Extended Bose–Hubbard model on the square lattice at filling 1/2

Each site of the infinite square lattice holds any number of bosons, n = b†b. A site has 4 neighbours.
H = −Σ_⟨ij⟩ K_ij + (1/3) Σ_⟨ij⟩ n_i n_j + Σ u_i, with K_ij = b_i†b_j + h.c. and u = 2n(n − 1).
Bound e, the lowest energy per site at mean density ⟨n⟩ = 1/2.

Bounds and percentage ranges are rounded outwards (lower ends down, upper ends up). Gaps and other percentages come from the printed numbers.

Anderson's bound writes H as a sum of overlapping cluster Hamiltonians h, each at least its lowest level. A chemical potential handles the density: replacing u by v = u + 1.5n shifts e by 0.75. Each h conserves N = Σ n, so small N can be diagonalized (levels at or near the minimum are rounded down, to certified floors). For the tail of large N, h is bounded by a sum of one-site floors, since ±K_ij ≤ n_i + n_j, and n_i n_j ≥ 0.
A bond has h = −K₁₂ + (1/3)n₁n₂ + ¼(v₁ + v₂). On |1, 1⟩, |2, 0⟩ (symmetrized) it is [13/12, −2; −2, 7/4]. For N = 0…3 the lowest levels are 0, −0.6251, −0.611, 0.055. For whole n the floor is 0.5n² − 1.125n ≥ 0.6n − 1.45 on each end, so h ≥ 0.6N − 2.9, which is at least −0.5 from N = 4 on. So e ≥ −0.75 + 2 × (−0.6251) ≥ −2.001.

For the star of bonds around a site, let h be 0.58u + 1.1n at the centre, plus the mean of 0.42u + 1.08n − 2K + (2/3)n n_centre over its 4 neighbours. For N = 0…5 the lowest levels are 0, −0.398, −0.556, −0.5558, −0.422, −0.162, and none is below 0.220 from there to N = 9. For whole n the floor is 1.16n² − 2.06n ≥ 0.6n − 1.5 on the centre and 0.21n² − 0.44n ≥ 0.6n − 1.24 on each of 4 tips, so h ≥ 0.6N − 6.46, which is at least −0.46 from N = 10 on. The stars add up to H with u replaced by u + 2.18n, so e ≥ −1.09 − 0.556 ≥ −1.646.

Trial states bound e from above. The best Gutzwiller product of one-site states that was found has probabilities P(0), P(1), … ≈ 0.561, 0.381, 0.055, 0.003, <0.001, … with |⟨b⟩| = 0.69. From its unrounded amplitudes, on-site energy 0.255, neighbours' interaction 0.167 and hopping −1.902 give e ≤ −1.480. Products of clusters of 2 sites, holding 1/4 of the bonds, give −1.489. Those of 4 sites, holding 1/2 of the bonds, give −1.501.

In the table, a cluster's bonds first have equal weights within a class, each with its share of its ends. Then each u, n, K_ij and n_i n_j gets its own weight. The chemical potential is optimized for every entry. Sectors up to the listed N are certified one by one, on symmetric states, which hold the lowest level by Perron–Frobenius. A double star is a bond and every bond that touches it. 'With all neighbours' adds every adjacent site, and all bonds among them. Gaps from the reweighted bounds to −1.501 are relative to T = 1.90, the size of the hopping energy in the cluster product.
clusters | sites | N ≤ | states in the largest sector | e ≥ (equal) | e ≥ (reweighted) | gap | seconds
bonds | 2 | 24 | 13 | −2.001 | −2.001 | 26% | 0.06
4-rings | 4 | 8 | 29 | −1.726 | −1.726 | 12% | 0.04
stars | 5 | 10 | 94 | −1.649 | −1.646 | 7.6% | 0.1
two 4-rings on one bond | 6 | 12 | 1596 | −1.656 | −1.644 | 7.5% | 0.4
double stars | 8 | 19 | 20449 | −1.622 | −1.606 | 5.5% | 4
bonds with all neighbours | 8 | 19 | 167739 | −1.619 | −1.605 | 5.5% | 110

Once averaged over the lattice's symmetries, a state has the same ⟨n⟩, ⟨u⟩ and ⟨K⟩ throughout each class, and reweighting exploits that. The optimum of the equally weighted bonds with all neighbours has these uncertified averages:
part | averages | its best share of the class's u or K
α: 2 sites of degree 4 | ⟨n⟩ = 0.50, ⟨u⟩ = 0.201 | 0.69
β: 2 sites of degree 1 | ⟨n⟩ = 0.49, ⟨u⟩ = 0.149 | 0.05
γ: 4 sites of degree 2 | ⟨n⟩ = 0.51, ⟨u⟩ = 0.181 | 0.26
1 bond α–α | ⟨K⟩ = 0.93 | 0.36
2 bonds α–β | ⟨K⟩ = 0.96 | 0.12
4 bonds α–γ | ⟨K⟩ = 0.95 | 0.45
2 bonds γ–γ | ⟨K⟩ = 0.99 | 0.07
After reweighting, ⟨u⟩ = 0.196 on sites and ⟨K⟩ = 0.96 on bonds. Leaving the weights of n, of u or of the bonds unoptimized gives −1.608, −1.612 or −1.617. With all weights free, also making equivalent sites agree on every P(n) up to n = 4 adds nothing visible. At the reweighted optimum (−1.605) the 8-site cluster has N = 4, and P(n) ≈ 0.548, 0.405, 0.046, 0.001, <0.001, … on a site of degree 4, against 0.557, 0.388, 0.053, 0.002, <0.001, … in the cluster product. Thus −1.605 ≤ e ≤ −1.501, and the Gutzwiller bound is too high by 1.1% to 6.6% of T.

With the hopping scaled by s, using reweighted two 4-rings on one bond:
s | e ≥ | Gutzwiller e ≤ | its largest |⟨b⟩|
1/4 | −0.260 | −0.147 | 0.61
1/2 | −0.697 | −0.558 | 0.66
3/4 | −1.165 | −1.010 | 0.68
5/4 | −2.131 | −1.959 | 0.69
3/2 | −2.621 | −2.444 | 0.70
2 | −3.607 | −3.422 | 0.70
As e is concave in s, the true hopping energy at s = 1 is at least (−3.607 + 1.501)/1 = −2.106 and at most (−1.501 + 0.26)/0.75 < −1.654.